Exactly solvable pieces for the mixed-spin (1/2, 5/2) Heisenberg model on the bond-decorated hyperoctagon lattice

Spins 1/2 (A sites) and 5/2 (B sites) sit on the infinite hyperoctagon lattice with an extra site on every bond. Its 3D cell has ten sites (A1 to A4, B1 to B6), and B5(0,1,0) is B5 shifted by (0,1,0) cells. Each cell's twelve bonds are equivalent, with J = 1: A1–B1, A1–B5(0,1,0), A1–B6, A2–B1, A2–B2, A2–B3, A3–B2, A3–B4, A3–B5, A4–B3, A4–B4(−1,0,0), A4–B6(0,0,1).
H = Σ J Sᵢ·Sⱼ counts each bond once, with ħ = 1. Bound the ground-state energy per site, e.

Decimal bounds are rounded outwards (lower ones down, upper ones up). Gaps and percentages come from the printed numbers.

Let c be the mean of ⟨S·S⟩ over the bonds. There are 6/5 bonds per site, so e = (6/5)c. An operator inequality on a small piece, averaged over its symmetry copies, constrains c in any state. Minimizing e under such constraints gives a lower bound. A piece's sites are numbered as listed, and a sum of spins shares its letter with its quantum number.

Single bonds allow −7/4 ≤ c ≤ 5/4 for spins 1/2 and 5/2, so e ≥ −21/10, with the optimum c = −7/4.

Stars.
(a) On the three-arm star {A1, B1, B6, B5(0,1,0)}, K = S₂+S₃+S₄ and T = S₁+K give S₁·K = (1/2)T(T+1) − (1/2)K(K+1) − 3/8, with minimum −17/4 at (K, T) = (15/2, 7) (next −15/4 at (13/2, 6), then −13/4 at (11/2, 5)). Its three bonds give 3c ≥ −17/4, which the last optimum's −21/4 violates.
By (a), e = (2/5)(3c) ≥ −17/10, now at c = −17/12.

Trial states give upper bounds.
Put B1, B2, B3, B4, B5 and B6 down and A1, A2, A3 and A4 up in every cell. Then 12 of 12 bonds are antiparallel, so c = −5/4 and e ≤ −3/2 = −1.5.
On each antiparallel bond, with i up and j down, now apply exp(−2iθ SˣᵢSʸⱼ), and write s = sin θ, u = cos θ. These gates commute, and a partner of spin S shortens a site's mean spin by u^(2S). Summing 2S over a site's partners gives m = 15 (A1, A2, A3, A4) and 2 (B1, B2, B3, B4, B5, B6). With g = uᵐ⁻¹, a gated bond's ⟨S·S⟩ is multiplied by gᵢgⱼ + s(gᵢ + gⱼ):
  c = −(5/4)u¹⁵ − (5/4)su − (5/4)su¹⁴
At s = 0.12, c ≈ −1.4056 and e ≤ −1.6867.

Each row keeps the pieces above it, except in the last column. Gaps run from the exact fractions above to the −1.6867 of the gated state, relative to its magnitude.
pieces added | inequalities kept for these pieces (the strongest for each left side) | e ≥ | gap | e ≥ from these and single bonds
single bonds | 2 | −2.1000 | 25% | −2.1000
stars | 1 | −1.7000 | 0.79% | −1.7000

So −1.7000 ≤ e ≤ −1.6867.